# A lower bound from local energies: one C–H σ bond and two lone pairs of chlorofluoromethane with its C–H5 bond stretched to 1.75 Å

Chlorofluoromethane (CH₂ClF, SMILES FCCl), with its C–H5 bond stretched from 1.09 to 1.75 Å. We keep 6 electrons in 4 atom-centred combinations of RHF/6-31G orbitals, and freeze the other 28. They are 1 = p(F), 2 = p(Cl), 3 = sp(C→H5), 4 = s(H5). Only the Coulomb integrals (pp|qq) are kept, and the mean field of the others is included in h. Off-diagonal elements of h that are smaller than 30 millihartree are dropped.

H = Σ h_pq E_pq + ½ Σ (pq|rs) (E_pq E_rs − δ_qr E_ps), where E_pq = a†_p↑ a_q↑ + a†_p↓ a_q↓. It is defined by these rounded integrals, in units of 10 millihartree, with h_pq = h_qp and (pq|rs) = (qp|rs) = (rs|pq). Any others are zero.
h11 = −254, h22 = −186, h33 = −213, h44 = −165, h13 = 4, h23 = −6, h34 = −16
(11|11) = 89, (11|22) = 20, (11|33) = 34, (11|44) = 21, (22|22) = 53, (22|33) = 26, (22|44) = 18, (33|33) = 70, (33|44) = 35, (44|44) = 68

Proved bounds are rounded outwards, and the gaps between them come from the printed numbers. Means, estimates and other approximate numbers below are rounded one at a time, so a list of them can miss its exact total in the last digit, and one that shows as zero may just be small. The bounds and gains that are used to compare choices come from unrounded coefficients, so a proof with rounded ones can differ from them. Choices that are combined are tuned again together, so their gains do not simply add.

The aim is to bound the lowest energy E with three up and three down electrons from below, using only a guess at the sizes of the ground state's amplitudes.

## A trial state

For an upper bound use a Gutzwiller state ψ. Start from the determinant with these molecular orbitals, given as unnormalized combinations of orbitals 1 to 4:
two electrons in each of (20, 0, −1, 1), (0, 20, 1, −2) and (0, 1, 14, 20)
Expand it in occupations of the original orbitals, and multiply each term by g_p for every doubly occupied p, with g = (0.9, 0.85, 0.9, 0.4).
Let z1 be the number of electrons in orbital 1 minus one, m1 its up electrons minus its down electrons, and so on. Summing exactly over the determinants of ψ gives, after rounding,
⟨z⟩ ≈ (0.99, 0.98, 0.04, −0.01)
⟨z²⟩ ≈ (0.99, 0.98, 0.28, 0.27)
The off-diagonal elements of h contribute −30.0804 to its energy and the rest of H −793.2799, both rounded up, so E ≤ −823.36.

## One square for each pair of determinants

Choose any positive number u_I for each determinant I. If H connects I and J by the element t, take the vector v = u_J |I⟩ ± u_I |J⟩, with the sign of t. The nonnegative operator |t| v v†/(u_I u_J) has that same element, and has |t| u_J/u_I and |t| u_I/u_J on its diagonal. Subtracting one of these for every such pair leaves a diagonal operator, with the values
e_I = H_II − Σ_J |H_IJ| u_J/u_I, summed over J ≠ I.
So E is at least the lowest of these local energies, which is Barta's inequality. The off-diagonal elements of H are the h_pq, for an electron that moves between p and q. Measure the local energies from −803, the lowest H_II, and write a determinant by what each orbital holds.

Taking every u = 1 gives Gershgorin's bound.

The lowest local energies are those of these determinants, and of any with the same sum:
|22↑↓⟩: 0 − 2·16 − 6 − 4 = −42
|2220⟩: 29 − 2·16 = −3
|2202⟩: 39 − 2·16 − 2·6 − 2·4 = −13
So E ≥ −803 − 42 = −845. The mean local energy, weighted by u², is about 34.75.
That mean is the energy of u itself when the signs are ignored, so no choice of u can give a bound above it.

## Improving the guess

Raising u for a determinant raises its own local energy and lowers its neighbours'. So u should grow where the local energy is lowest. Take u to be a product of factors g^f, like a Jastrow factor, where each f is a simple function of the occupations. These are the families to try:
- each orbital's charge: z1, z2, z3, z4
- Gutzwiller factors: z1², z2², z3², z4²
- spins across the strong hops: m2 m3, m3 m4
- charges across the strong hops: z2 z3, z3 z4
- both ends of a strong hop charged: z2² z3², z3² z4²
- other pairs of charges: z1 z2, z1 z3, z1 z4, z2 z4
- other coupled spins: m1 m3
A family is promising if it accounts for much of the variation in the local energy. So each round shows the share of its variance, weighted by u², that a least-squares fit gains from the family. But the bound depends only on the lowest local energies, so a family helps only if it tells those determinants from their neighbours. The last column is the lowest local energy with that family added, when all the g are tuned to make it highest (computed, not proved). We take the best by that column, for up to four rounds. After each choice we tune the g with a preference for values near 1, round them, and then adjust them in steps of 0.01 to raise the bound. That preference, as well as the rounding, can leave the bound below the value in the table.

## Round 1

| family | share of the variance | lowest local energy |
| --- | --- | --- |
| each orbital's charge | 87% | −32.9 |
| Gutzwiller factors | 50% | −21.5 |
| spins across the strong hops | 31% | −26.0 |
| charges across the strong hops | 64% | −30.1 |
| both ends of a strong hop charged | 33% | −30.8 |
| other pairs of charges | 87% | −33.0 |
| other coupled spins | 0% | −42.0 |

Take Gutzwiller factors. Tuning, rounding and adjusting the g gives
u = 3.51^(z1²) · 3.11^(z2²) · 0.62^(z3²) · 1.01^(z4²)

The lowest local energies are those of these determinants, and of any with the same sum, where the ratios are shown rounded:
|22↑↓⟩: 0 − 32·0.6262 − 6·0.1994 − 4·0.1766 ≈ −21.94
|2220⟩: 29 − 32·1.597 ≈ −22.10
|2202⟩: 39 − 32·1.5969 − 12·0.5186 − 8·0.4595 ≈ −22.00
So E ≥ −803 − 22.11 = −825.11. The mean local energy, weighted by u², is about 15.44.

## Round 2

| family | share of the variance | lowest local energy |
| --- | --- | --- |
| each orbital's charge | 65% | −20.4 |
| spins across the strong hops | 0% | −21.5 |
| charges across the strong hops | 63% | −20.6 |
| both ends of a strong hop charged | 0% | −21.5 |
| other pairs of charges | 65% | −20.4 |
| other coupled spins | 0% | −21.5 |

Take each orbital's charge. Tuning, rounding and adjusting the g gives
u = 2.62^(z1²) · 1.88^(z2²) · 0.94^(z3²) · 0.65^(z4²) · 2.61^(z1) · 1.88^(z2) · 0.5^(z3) · 0.47^(z4)

The lowest local energies are those of these determinants, and of any with the same sum, where the ratios are shown rounded:
|22↑↓⟩: 0 − 16·0.6500 − 16·0.5743 − 6·0.1330 − 4·0.0687 ≈ −20.66
|2↑↓2⟩: 47 − 6·6.64 − 16·1.54 − 6·0.47 − 4·0.07 ≈ −20.58
|↑22↓⟩: 48 − 4·14.55 − 16·0.65 ≈ −20.60
So E ≥ −803 − 20.67 = −823.67. The mean local energy, weighted by u², is about −20.31.

## Round 3

| family | share of the variance | lowest local energy |
| --- | --- | --- |
| spins across the strong hops | 0% | −20.4 |
| charges across the strong hops | 0% | −20.4 |
| both ends of a strong hop charged | 0% | −20.4 |
| other pairs of charges | 0% | −20.4 |
| other coupled spins | 0% | −20.4 |

None of these beats the previous table's best by more than 2 millihartree, so stop.

## Where the slack is

The bound is about 0.31 below the upper bound. In ψ the squares account for 0.04 of that, and local energies above the lowest for 0.27. A perfect u would make all the local energies equal, and give about −823.40 (computed, not proved), which is the lowest energy if every off-diagonal element of H is made negative. That is E itself, to these digits, so the fermions' signs cost nothing here.

## Result

So −823.67 ≤ E ≤ −823.36 is proved for this Hamiltonian. The window is 0.31 wide (about 3.1 millihartree). Diagonalizing in floating point gives E ≈ −823.40, which isn't part of the proof.

# The same method for 6 electrons in 5 orbitals of hydrazoic acid with its N1–N2–N3 angle at 165°

Hydrazoic acid (HN₃, SMILES N=[N+]=[N-], with its heavy atoms numbered from the left), with its N1–N2–N3 angle set to 165°. Bond lengths in Å: N1–N2 1.19; N2–N3 1.12. We keep 6 electrons in 5 atom-centred combinations of RHF/6-31G orbitals, and freeze the other 16. They are 1 = sp(N1→N2), 2 = sp(N2→N1), 3 = p(N2), 4 = p(N3), 5 = p(N1). Only the Coulomb integrals (pp|qq) and the larger exchange integrals (pq|pq) are kept, and the mean field of the others is included in h.

H = Σ h_pq E_pq + ½ Σ (pq|rs) (E_pq E_rs − δ_qr E_ps), where E_pq = a†_p↑ a_q↑ + a†_p↓ a_q↓. It is defined by these rounded integrals, in units of 10 millihartree, with h_pq = h_qp and (pq|rs) = (qp|rs) = (rs|pq). Any others are zero.
h11 = −312, h22 = −352, h33 = −311, h44 = −215, h55 = −268, h12 = −76, h34 = −21, h35 = −18, h45 = 4
(11|11) = 98, (11|22) = 63, (11|33) = 47, (11|44) = 25, (11|55) = 72, (22|22) = 102, (22|33) = 78, (22|44) = 35, (22|55) = 46, (33|33) = 79, (33|44) = 39, (33|55) = 38, (44|44) = 73, (44|55) = 22, (55|55) = 70
(15|15) = 7, (23|23) = 11

The aim is to bound the lowest energy E with three up and three down electrons from below, using only a guess at the sizes of the ground state's amplitudes.

## A trial state

For an upper bound use a Gutzwiller state ψ. Start from the determinant with these molecular orbitals, given as unnormalized combinations of orbitals 1 to 5:
two electrons in each of (17, 20, 0, 0, 0), (0, 0, 3, 5, 0) and (0, 0, 7, −4, 20)
Expand it in occupations of the original orbitals, and multiply each term by g_p for every doubly occupied p, with g = (0.9, 0.9, 0.95, 0.5, 0.5).
Summing exactly over the determinants of ψ gives, after rounding,
⟨z⟩ ≈ (−0.14, 0.14, 0.23, 0.29, 0.49)
⟨z²⟩ ≈ (0.46, 0.46, 0.46, 0.40, 0.53)
The off-diagonal elements of h contribute −205.486 to its energy and the rest of H −1007.878, both rounded up, so E ≤ −1213.36.

## One square for each pair of determinants

The off-diagonal elements of H are the h_pq, for an electron that moves between p and q, and the exchange integrals (pq|pq), for two opposite spins that change places or a pair that moves. Measure the local energies from −1041, the lowest H_II, and write a determinant by what each orbital holds.

Taking every u = 1 gives Gershgorin's bound.

The lowest local energies are those of these determinants, and of any with the same sum:
|02↑↓2⟩: 5 − 2·76 − 2·21 − 18 − 7 − 4 = −218
|↑↓↑↓2⟩: 21 − 2·76 − 2·21 − 18 − 11 − 4 = −206
|02022⟩: 28 − 2·76 − 2·21 − 2·18 − 11 − 7 = −220
So E ≥ −1041 − 220 = −1261. The mean local energy, weighted by u², is about −102.96.

## Improving the guess

Take u to be a product of factors g^f, like a Jastrow factor, where each f is a simple function of the occupations. These are the families to try:
- each orbital's charge: z1, z2, z3, z4, z5
- Gutzwiller factors: z1², z2², z3², z4², z5²
- spins across the strong hops: m1 m2
- charges across the strong hops: z1 z2
- both ends of a strong hop charged: z1² z2²
- other pairs of charges: z1 z3, z1 z5, z2 z3, z2 z5, z3 z4
- other coupled spins: m1 m5, m2 m3, m3 m4, m3 m5, m4 m5
The last column is the lowest local energy with that family added, when all the g are tuned to make it highest (computed, not proved).

## Round 1

| family | share of the variance | lowest local energy |
| --- | --- | --- |
| each orbital's charge | 12% | −203.6 |
| Gutzwiller factors | 12% | −210.9 |
| spins across the strong hops | 38% | −213.6 |
| charges across the strong hops | 32% | −212.4 |
| both ends of a strong hop charged | 1% | −213.2 |
| other pairs of charges | 19% | −204.0 |
| other coupled spins | 26% | −213.5 |

Take each orbital's charge. Tuning, rounding and adjusting the g gives
u = 0.86^(z1) · 0.92^(z2) · 1.02^(z3) · 1.09^(z4) · 1.18^(z5)

The lowest local energies are those of these determinants, and of any with the same sum, where the ratios are shown rounded:
|↑↓↓2↑⟩: 9 − 76·1.06977 − 76·0.93478 − 18·1.15686 − 21·0.93578 − 18·0.86441 − 4·1.08257 ≈ −203.71
|↑↓↑↓2⟩: 21 − 76·1.06977 − 76·0.93478 − 21·1.06863 − 21·0.93578 − 18·0.86441 − 11·1.00000 − 4·0.92373 ≈ −203.69
|↑↓↑2↓⟩: 27 − 76·1.06977 − 76·0.93478 − 18·1.15686 − 21·0.93578 − 18·1.00000 − 18·0.86441 − 4·1.08257 ≈ −203.71
So E ≥ −1041 − 203.72 = −1244.72. The mean local energy, weighted by u², is about −106.46.

## Round 2

| family | share of the variance | lowest local energy |
| --- | --- | --- |
| Gutzwiller factors | 11% | −195.5 |
| spins across the strong hops | 41% | −198.8 |
| charges across the strong hops | 29% | −199.2 |
| both ends of a strong hop charged | 0% | −198.8 |
| other pairs of charges | 39% | −201.6 |
| other coupled spins | 37% | −196.6 |

Take Gutzwiller factors. Tuning, rounding and adjusting the g gives
u = 0.8^(z1) · 0.9^(z2) · 0.93^(z3) · 1.42^(z4) · 1.07^(z5) · 0.99^(z1²) · 0.98^(z2²) · 1.03^(z3²) · 0.75^(z4²) · 0.91^(z5²)

The lowest local energies are those of these determinants, and of any with the same sum, where the ratios are shown rounded:
|↑↓↓2↑⟩: 9 − 76·1.091475 − 76·0.862400 − 18·1.078399 − 21·0.899437 − 18·0.814663 − 4·0.914272 ≈ −196.11
|↑↓↑2↓⟩: 27 − 76·1.091475 − 76·0.862400 − 18·1.078399 − 21·0.899437 − 18·1.000000 − 18·0.814663 − 4·0.914272 ≈ −196.11
|↑↓202⟩: 51 − 42·1.9765 − 76·1.0915 − 76·0.8624 − 8·1.9445 ≈ −196.07
So E ≥ −1041 − 196.12 = −1237.12. The mean local energy, weighted by u², is about −110.12.

## Round 3

| family | share of the variance | lowest local energy |
| --- | --- | --- |
| spins across the strong hops | 47% | −195.5 |
| charges across the strong hops | 42% | −190.3 |
| both ends of a strong hop charged | 11% | −195.5 |
| other pairs of charges | 53% | −177.7 |
| other coupled spins | 48% | −192.6 |

Take other pairs of charges. Tuning, rounding and adjusting the g gives
u = 0.7^(z1) · 0.76^(z2) · 1.24^(z3) · 1.54^(z4) · 0.94^(z1²) · 0.94^(z2²) · 0.73^(z3²) · 0.57^(z4²) · 0.98^(z5²) · 1.35^(z1 z3) · 1.41^(z1 z5) · 1.28^(z2 z3) · 1.66^(z2 z5) · 0.6^(z3 z4)

The lowest local energies are those of these determinants, and of any with the same sum, where the ratios are shown rounded:
|02022⟩: 28 − 152·0.83949 − 42·1.10086 − 36·0.83755 − 11·0.19082 − 7·0.09757 ≈ −178.77
|202↑↓⟩: 40 − 152·1.16503 − 21·0.91945 − 18·0.87190 − 4·0.60766 − 11·0.20612 − 4·0.51350 ≈ −178.84
|02202⟩: 56 − 152·0.9338 − 42·1.8888 − 8·1.4050 − 7·0.3241 ≈ −178.78
So E ≥ −1041 − 178.84 = −1219.84. The mean local energy, weighted by u², is about −128.43.

## Round 4

| family | share of the variance | lowest local energy |
| --- | --- | --- |
| spins across the strong hops | 62% | −177.7 |
| charges across the strong hops | 0% | −177.7 |
| both ends of a strong hop charged | 1% | −177.7 |
| other coupled spins | 62% | −174.6 |

Take other coupled spins. Tuning, rounding and adjusting the g gives
u = 0.66^(z1) · 0.72^(z2) · 1.28^(z3) · 1.57^(z4) · 1.06^(z5) · 0.95^(z1²) · 0.94^(z2²) · 1.22^(z3²) · 0.86^(z4²) · 1.44^(z5²) · 1.29^(z1 z3) · 1.38^(z1 z5) · 1.22^(z2 z3) · 1.62^(z2 z5) · 0.6^(z3 z4) · 1.02^(m1 m5) · 1.02^(m2 m3) · 0.4^(m3 m4) · 0.42^(m3 m5) · 0.44^(m4 m5)

The lowest local energies are those of these determinants, and of any with the same sum, where the ratios are shown rounded:
|↑↓2↑↓⟩: 7 − 76·0.93975 − 76·0.88286 − 18·1.11864 − 21·0.88804 − 4·0.62542 − 4·0.49392 − 7·0.19360 ≈ −176.14
|↑↓↓2↑⟩: 9 − 76·0.93635 − 76·0.78680 − 21·1.08235 − 18·0.97885 − 18·0.51384 − 4·1.16375 ≈ −176.21
|↑↓↓↑2⟩: 10 − 76·1.1212 − 76·0.6836 − 21·0.8411 − 18·0.8939 − 21·0.5591 − 4·0.8593 ≈ −176.10
So E ≥ −1041 − 176.22 = −1217.22. The mean local energy, weighted by u², is about −155.69.

## Where the slack is

The bound is about 3.86 below the upper bound. In ψ the squares account for 2.14 of that, and local energies above the lowest for 1.71. Rounding accounts for the remaining 0.01. A perfect u would give about −1214.97 (computed, not proved), which is the lowest energy if every off-diagonal element of H is made negative. The rest of the way to E is the price of ignoring the signs, which can't all be favourable around every loop of moves.

## Result

So −1217.22 ≤ E ≤ −1213.36 is proved for this Hamiltonian. The window is 3.86 wide (about 39 millihartree). Diagonalizing in floating point gives E ≈ −1214.95, which isn't part of the proof.

# The same method for 5 electrons in 6 orbitals of the radical cation of [3]dendralene

C₆H₈⁺, the radical cation of [3]dendralene (SMILES C=CC(=C)C=C, with its heavy atoms numbered from the left). Bond lengths in Å: C1–C2, C5–C6 1.34; C2–C3, C3–C5 1.45; C3–C4 1.37. We keep 5 electrons in 6 atom-centred combinations of ROHF/6-31G orbitals of the doublet, and freeze the other 38. They are 1 = p(C1), 2 = p(C2), 3 = p(C3), 4 = p(C4), 5 = p(C5), 6 = p(C6). Only the Coulomb integrals (pp|qq) are kept, and the mean field of the others is included in h. Off-diagonal elements of h that are smaller than 30 millihartree are dropped.

H = Σ h_pq E_pq + ½ Σ (pq|rs) (E_pq E_rs − δ_qr E_ps), where E_pq = a†_p↑ a_q↑ + a†_p↓ a_q↓. It is defined by these rounded integrals, in units of 5 millihartree, with h_pq = h_qp and (pq|rs) = (qp|rs) = (rs|pq). Any others are zero.
h11 = −271, h22 = −311, h33 = −329, h44 = −266, h55 = −311, h66 = −271, h12 = −29, h23 = −25, h34 = −29, h35 = −25, h56 = −29
(11|11) = 123, (11|22) = 66, (11|33) = 41, (11|44) = 28, (11|55) = 35, (11|66) = 37, (22|22) = 125, (22|33) = 64, (22|44) = 41, (22|55) = 40, (22|66) = 35, (33|33) = 130, (33|44) = 65, (33|55) = 64, (33|66) = 41, (44|44) = 119, (44|55) = 41, (44|66) = 28, (55|55) = 125, (55|66) = 66, (66|66) = 123

The aim is to bound the lowest energy E with three up and two down electrons from below, using only a guess at the sizes of the ground state's amplitudes.

## A trial state

For an upper bound use a Gutzwiller state ψ. Start from the determinant with these molecular orbitals, given as unnormalized combinations of orbitals 1 to 6:
two electrons in each of (20, 20, 11, 7, −1, −4) and (−4, −1, 11, 7, 20, 20)
one up electron in (−9, −5, 9, 20, −5, −9)
Expand it in occupations of the original orbitals, and multiply each term by g_p for every doubly occupied p, with g = (0.5, 0.85, 0.8, 0.55, 0.85, 0.5).
Summing exactly over the determinants of ψ gives, after rounding,
⟨z⟩ ≈ (−0.20, −0.02, −0.34, −0.23, −0.02, −0.20)
⟨z²⟩ ≈ (0.35, 0.37, 0.50, 0.29, 0.37, 0.35)
The off-diagonal elements of h contribute −165.53 to its energy and the rest of H −973.20, both rounded up, so E ≤ −1138.73.

## One square for each pair of determinants

The off-diagonal elements of H are the h_pq, for an electron that moves between p and q. Measure the local energies from −1013, the lowest H_II, and write a determinant by what each orbital holds.

Taking every u = 1 gives Gershgorin's bound.

The lowest local energies are those of these determinants, and of any with the same sum:
|↑↓↑0↓↑⟩: 9 − 5·29 − 4·25 = −236
|0↑↓↑↑↓⟩: 10 − 5·29 − 4·25 = −235
|↑0↑↓↓↑⟩: 11 − 5·29 − 3·25 = −209
So E ≥ −1013 − 236 = −1249. The mean local energy, weighted by u², is about −68.73.

## Improving the guess

Take u to be a product of factors g^f, like a Jastrow factor, where each f is a simple function of the occupations. These are the families to try:
- each orbital's charge: z1, z2, z3, z4, z5, z6
- Gutzwiller factors: z1², z2², z3², z4², z5², z6²
- each orbital's spin: m1, m2, m3, m4, m5, m6
- spins across the strong hops: m1 m2, m2 m3, m3 m4, m3 m5, m5 m6
- charges across the strong hops: z1 z2, z2 z3, z3 z4, z3 z5, z5 z6
- both ends of a strong hop charged: z1² z2², z2² z3², z3² z4², z3² z5², z5² z6²
- other pairs of charges: z1 z3, z1 z6, z2 z4, z2 z5, z3 z6, z4 z5
The last column is the lowest local energy with that family added, when all the g are tuned to make it highest (computed, not proved).

## Round 1

| family | share of the variance | lowest local energy |
| --- | --- | --- |
| each orbital's charge | 3% | −232.4 |
| Gutzwiller factors | 42% | −204.4 |
| each orbital's spin | 2% | −232.0 |
| spins across the strong hops | 23% | −190.0 |
| charges across the strong hops | 28% | −215.6 |
| both ends of a strong hop charged | 23% | −193.8 |
| other pairs of charges | 27% | −236.0 |

Take spins across the strong hops. Tuning, rounding and adjusting the g gives
u = 0.89^(m1 m2) · 0.93^(m2 m3) · 0.95^(m3 m4) · 0.93^(m3 m5) · 0.89^(m5 m6)

The lowest local energies are those of these determinants, and of any with the same sum, where the ratios are shown rounded:
|0↑↓↑↑↓⟩: 10 − 108·0.82166 − 58·0.82770 − 50·0.73127 − 29·0.93000 ≈ −190.28
|020↑↓↑⟩: 35 − 58·1.1236 − 58·0.8900 − 29·1.0753 − 25·1.0984 − 25·1.0526 − 25·0.9368 ≈ −190.17
|020↑20⟩: 77 − 116·1.1236 − 50·1.1319 − 50·1.0215 − 29·1.0000 ≈ −190.01
So E ≥ −1013 − 190.28 = −1203.28. The mean local energy, weighted by u², is about −75.30.

## Round 2

| family | share of the variance | lowest local energy |
| --- | --- | --- |
| each orbital's charge | 3% | −177.9 |
| Gutzwiller factors | 27% | −173.5 |
| each orbital's spin | 0% | −180.3 |
| charges across the strong hops | 37% | −158.7 |
| both ends of a strong hop charged | 14% | −167.3 |
| other pairs of charges | 25% | −155.5 |

Take other pairs of charges. Tuning, rounding and adjusting the g gives
u = 0.68^(m1 m2) · 0.92^(m2 m3) · 0.83^(m3 m4) · 0.92^(m3 m5) · 0.68^(m5 m6) · 1.29^(z1 z3) · 1.08^(z1 z6) · 1.01^(z2 z4) · 0.9^(z2 z5) · 1.29^(z3 z6) · 1.01^(z4 z5)

The lowest local energies are those of these determinants, and of any with the same sum, where the ratios are shown rounded:
|0↑↓↑↑↓⟩: 10 − 54·0.90624 − 54·0.54458 − 29·0.92000 − 29·0.67565 − 29·0.57926 − 25·0.61624 − 25·0.37032 ≈ −156.08
|020↑↓↑⟩: 35 − 58·1.140 − 29·0.853 − 29·0.834 − 25·0.934 − 25·0.760 − 25·0.706 − 29·0.542 ≈ −155.76
|0220↑0⟩: 141 − 58·1.7741 − 29·2.2011 − 29·1.8630 − 29·1.3404 − 25·1.4829 ≈ −155.70
So E ≥ −1013 − 156.09 = −1169.09. The mean local energy, weighted by u², is about −91.37.

## Round 3

| family | share of the variance | lowest local energy |
| --- | --- | --- |
| each orbital's charge | 4% | −154.0 |
| Gutzwiller factors | 15% | −152.8 |
| each orbital's spin | 2% | −151.7 |
| charges across the strong hops | 33% | −153.1 |
| both ends of a strong hop charged | 6% | −154.0 |

Take each orbital's spin. Tuning, rounding and adjusting the g gives
u = 0.67^(m1 m2) · 0.91^(m2 m3) · 0.88^(m3 m4) · 0.91^(m3 m5) · 0.67^(m5 m6) · 1.29^(z1 z3) · 1.05^(z1 z6) · 0.95^(z2 z4) · 0.92^(z2 z5) · 1.29^(z3 z6) · 0.95^(z4 z5) · 1.05^(m1) · 0.98^(m2) · 0.9^(m3) · 1.05^(m4) · 0.98^(m5) · 1.05^(m6)

The lowest local energies are those of these determinants, and of any with the same sum, where the ratios are shown rounded:
|02↑0↓↑⟩: 54 − 29·1.66944 − 29·1.30107 − 29·1.20428 − 25·0.82938 − 25·0.72972 − 29·0.57864 − 29·0.55963 − 25·0.53143 ≈ −152.34
|020↑20⟩: 77 − 58·1.28 − 58·1.12 − 50·0.89 − 50·0.58 − 29·0.57 ≈ −152.23
|02200↑⟩: 125 − 29·1.80297 − 29·1.71023 − 25·1.88172 − 29·1.57059 − 29·1.25649 − 25·1.00155 − 29·0.73570 ≈ −152.29
So E ≥ −1013 − 152.35 = −1165.35. The mean local energy, weighted by u², is about −92.48.

## Round 4

| family | share of the variance | lowest local energy |
| --- | --- | --- |
| each orbital's charge | 5% | −146.5 |
| Gutzwiller factors | 13% | −148.4 |
| charges across the strong hops | 32% | −146.1 |
| both ends of a strong hop charged | 6% | −147.4 |

Take charges across the strong hops. Tuning, rounding and adjusting the g gives
u = 0.6^(m1 m2) · 0.89^(m2 m3) · 0.83^(m3 m4) · 0.89^(m3 m5) · 0.6^(m5 m6) · 1.22^(z1 z3) · 1.03^(z1 z6) · 0.94^(z2 z4) · 0.93^(z2 z5) · 1.22^(z3 z6) · 0.94^(z4 z5) · 1.06^(m1) · 0.98^(m2) · 0.89^(m3) · 1.01^(m4) · 0.98^(m5) · 1.06^(m6) · 0.88^(z1 z2) · 0.93^(z2 z3) · 0.96^(z3 z4) · 0.93^(z3 z5) · 0.88^(z5 z6)

The lowest local energies are those of these determinants, and of any with the same sum, where the ratios are shown rounded:
|0↑↓↑↓↑⟩: 10 − 25·1.1237 − 29·0.9627 − 29·0.9295 − 29·0.7295 − 29·0.6876 − 29·0.6245 − 25·0.5846 ≈ −146.79
|↑0↓↓↑↑⟩: 11 − 50·1.745 − 25·1.623 − 29·1.039 ≈ −146.96
|02200↑⟩: 125 − 29·1.8193 − 25·1.9706 − 29·1.6013 − 29·1.5550 − 29·1.2434 − 25·0.8602 − 29·0.7182 ≈ −146.95
So E ≥ −1013 − 146.96 = −1159.96. The mean local energy, weighted by u², is about −101.83.

## Where the slack is

The bound is about 21.23 below the upper bound. In ψ the squares account for 9.07 of that, and local energies above the lowest for 12.15. Rounding accounts for the remaining 0.01. A perfect u would make all the local energies equal, and give about −1140.45 (computed, not proved), which is the lowest energy if every off-diagonal element of H is made negative. The rest of the way to E is the price of ignoring the signs, which can't all be favourable around every loop of moves.

## Result

So −1159.96 ≤ E ≤ −1138.73 is proved for this Hamiltonian. The window is 21.23 wide (about 106 millihartree). Diagonalizing in floating point gives E ≈ −1139.79, which isn't part of the proof.